A quantum dot of 22 unit cubes in three layers

Layer 1:
· · · · ·
· · A B C
D E F G ·

Layer 2:
· H I · ·
· J K L M
· N O P ·

Layer 3:
· · · · ·
· Q R S ·
· T U V ·

Layers are stacked along z, with x to the right and y up the page. Bound the lowest eigenvalue λ of the continuum −∇² in the union of A to V, with ψ = 0 on its surface. Then bound the probabilities of some well-occupied cubes.

Bounds, including those on probabilities, are rounded outwards (lower ones down, upper ones up). Gaps and the probabilities' ranges come from the printed bounds.

Enlarging the dot lowers λ, so the enclosing 5×3×3 box gives λ ≥ π²(1/25 + 1/9 + 1/9) ≥ 2.588. The ball of the same volume 22, with a radius just under 1.7383, lies lower too (Faber–Krahn), so λ ≥ π²/1.7383² ≥ 3.266. Along a wall-to-wall chord of length ℓ, the kinetic energy is at least π²/ℓ² per unit probability. Summed over the axis-parallel chords through a point, 1/ℓ² is 1/16 + 1/9 + 1/9 = 41/144 in K; 1/9 + 1/9 + 1/9 = 1/3 in N and O; 1/16 + 1/9 + 1/4 = 61/144 in F, G, J and L; 1/9 + 1/9 + 1/4 = 17/36 in A, B, P, R, S, T, U and V; 1/9 + 1/4 + 1/4 = 11/18 in Q; 1/16 + 1/9 + 1 = 169/144 in E; and no less in C, D, H, I and M. So λ ≥ 41π²/144 ≥ 2.810.

A plane section, which costs at least its own lowest level (certified separately), can replace two of the chords. Each cube then pays for its section and for the chord normal to it.

normal | sections and their lower bounds | a cheapest cube | λ ≥
x | AFIKORU 3.26; BGLPSV 3.56; EHJNQT 4.47; CM 12.33; D 19.73 | F: 3.26 + π²/16 | 3.87
y | DEFGNOPTUV 2.17; ABCJKLMQRS 2.31; HI 12.33 | N: 2.17 + π²/9 | 3.26
z | HIJKLMNOP 2.69; QRSTUV 3.56; ABCDEFG 4.49 | K: 2.69 + π²/9 | 3.78

The inscribed 2×2×3 box ABFGKLOPRSUV gives λ ≤ 11π²/18 ≤ 6.032. A better trial state mixes the normalized ground states of four boxes, each extended by zero: u₁ on ABFGKLOPRSUV (2×2×3, level 6.032), u₂ on JKLNOPQRSTUV (3×2×2, level 6.032), u₃ on ABCKLM (3×1×2, level 13.44) and u₄ on HIJKNO (2×3×1, level 13.44). Where they overlap, (∫uᵢuⱼ, ∫∇uᵢ·∇uⱼ) is (0.656, 3.06) for u₁u₂; (0.394, 1.84) for u₁u₃ and u₂u₄; (0.184, −0.0506) for u₁u₄; (0.116, 0.0121) for u₂u₃; (0.0801, 0.00615) for u₃u₄. These are rounded to the safe side, and ψ = 10u₁ + 9u₂ + u₃ + 2u₄ has ∫ψ² ≥ 335.9124 and ∫|∇ψ|² ≤ 1811.0504, so λ ≤ 5.392.

Hersch's method gives each shared face its own number p, and adds p∫ψ² over that face to the energy on one side and −p∫ψ² on the other, which changes nothing in total. Each cube then separates into intervals with these Robin coefficients at their ends (∞ at walls), and λ is at least the lowest cube's level. The table gives each interval's two coefficients and its ground state, with rounded constants and coordinates measured within the cube, and adds up the exact levels, each rounded down.

cube | x ends: ground state | y | z | level ≥
A | (∞, 0.5): sin(1.84x) | (−0.1, ∞): sin(1.50(1−y)) | (∞, −1.3): sinh(0.978z) | 3.37 + 2.26 − 0.96 = 4.67
B | (−0.5, 2.4): sin(0.651(1−x) + 0.26) | (0.3, ∞): sin(1.74(1−y)) | (∞, −0.6): sin(1.05z) | 0.42 + 3.03 + 1.10 = 4.55
C | (−2.4, ∞): sinh(2.36(1−x)) | (∞, ∞): sin(πy) | (∞, −0.8): sin(0.759z) | −5.56 + 9.86 + 0.57 = 4.87
D | (∞, −3.8): sinh(3.80x) | (∞, ∞): sin(πy) | (∞, ∞): sin(πz) | −14.42 + 9.86 + 9.86 = 5.30
E | (3.8, −1.7): sinh(1.65x + 0.47) | (∞, ∞): sin(πy) | (∞, −1.7): sinh(1.55z) | −2.73 + 9.86 − 2.42 = 4.71
F | (1.7, 0.2): cos(1.15x − 0.98) | (∞, 0.1): sin(1.63y) | (∞, −0.8): sin(0.759z) | 1.31 + 2.66 + 0.57 = 4.54
G | (−0.2, ∞): sin(1.43(1−x)) | (∞, −0.3): sin(1.35y) | (∞, −0.7): sin(0.921z) | 2.05 + 1.82 + 0.84 = 4.71
H | (∞, −1.2): sinh(0.790x) | (−2.2, ∞): sinh(2.14(1−y)) | (∞, ∞): sin(πz) | −0.63 − 4.58 + 9.86 = 4.65
I | (1.2, ∞): sin(2.09(1−x)) | (−3.1, ∞): sinh(3.09(1−y)) | (∞, ∞): sin(πz) | 4.37 − 9.54 + 9.86 = 4.69
J | (∞, −1): x | (−0.2, 2.2): sin(0.955(1−y) + 0.41) | (∞, 0.8): sin(1.96z) | 0.91 + 3.83 = 4.74
K | (1, 0.7): cos(1.21x − 0.69) | (0, 3.1): cos(1.20y) | (1.3, 0.7): cos(1.29z − 0.79) | 1.47 + 1.44 + 1.65 = 4.56
L | (−0.7, 3): sin(0.336(1−x) + 0.11) | (0.4, ∞): sin(1.79(1−y)) | (0.6, 0.8): cos(1.12z − 0.49) | 0.11 + 3.20 + 1.24 = 4.55
M | (−3, ∞): sinh(2.98(1−x)) | (∞, ∞): sin(πy) | (0.8, ∞): sin(1.96(1−z)) | −8.91 + 9.86 + 3.83 = 4.78
N | (∞, −0.9): sin(0.542x) | (∞, 0.2): sin(1.69y) | (1.7, 0.3): cos(1.20z − 0.96) | 0.29 + 2.85 + 1.44 = 4.58
O | (0.9, 0.3): cos(1.01x − 0.73) | (∞, 0): sin(πy/2) | (0.8, 0.4): cos(1.03z − 0.66) | 1.02 + 2.46 + 1.06 = 4.54
P | (−0.3, ∞): sin(1.35(1−x)) | (∞, −0.4): sin(1.26y) | (0.7, 0.6): cos(1.08z − 0.57) | 1.82 + 1.59 + 1.16 = 4.57
Q | (∞, −0.6): sin(1.05x) | (0.3, ∞): sin(1.74(1−y)) | (−0.8, ∞): sin(0.759(1−z)) | 1.10 + 3.03 + 0.57 = 4.70
R | (0.6, 0.5): cos(1.00x − 0.54) | (0.2, ∞): sin(1.69(1−y)) | (−0.7, ∞): sin(0.921(1−z)) | 1.00 + 2.85 + 0.84 = 4.69
S | (−0.5, ∞): sin(1.17(1−x)) | (0.1, ∞): sin(1.63(1−y)) | (−0.8, ∞): sin(0.759(1−z)) | 1.35 + 2.66 + 0.57 = 4.58
T | (∞, −0.6): sin(1.05x) | (∞, −0.3): sin(1.35y) | (−0.3, ∞): sin(1.35(1−z)) | 1.10 + 1.82 + 1.82 = 4.74
U | (0.6, 0.5): cos(1.00x − 0.54) | (∞, −0.2): sin(1.43y) | (−0.4, ∞): sin(1.26(1−z)) | 1.00 + 2.05 + 1.59 = 4.64
V | (−0.5, ∞): sin(1.17(1−x)) | (∞, −0.1): sin(1.50y) | (−0.6, ∞): sin(1.05(1−z)) | 1.35 + 2.26 + 1.10 = 4.71

Hence λ ≥ 4.54, set by F and O, which beats the planes' 3.87. Subdividing tightens this. Each row below uses the optimal p on its grid for the lower bound, and Rayleigh–Ritz with piecewise triquadratic functions for the upper one. Graded parts grow as 1:3:5 from both ends.

parts per side | numbers p | functions | lower | upper | gap/upper | time
1 | 37 | 81 | 4.61 | 4.96 | 7.1% | 20 ms
2 equal | 412 | 987 | 4.70 | 4.90 | 4.1% | 80 ms
4 equal | 3760 | 9495 | 4.783 | 4.873 | 1.8% | 1.3 s
4 graded | 3760 | 9495 | 4.806 | 4.867 | 1.3% | 1.5 s
6 graded | 13212 | 33971 | 4.832 | 4.863 | 0.64% | 20 s

Add a potential ±v where the ground state has probability P. As a trial state it gives λ(±v) ≤ λ ± vP, so with λ ≤ 4.863, Hersch's lower bounds on λ(+v) and λ(−v) confine P.

place | v | λ(+v) ≥ | λ(−v) ≥ | proved range of P | best trial state
K | 2 | 5.173 | 4.338 | 15.5% to 26.3% | 20.3%
O | 2 | 5.118 | 4.412 | 12.7% to 22.6% | 17.7%
L | 2 | 4.963 | 4.585 | 5.0% to 13.9% | 9.2%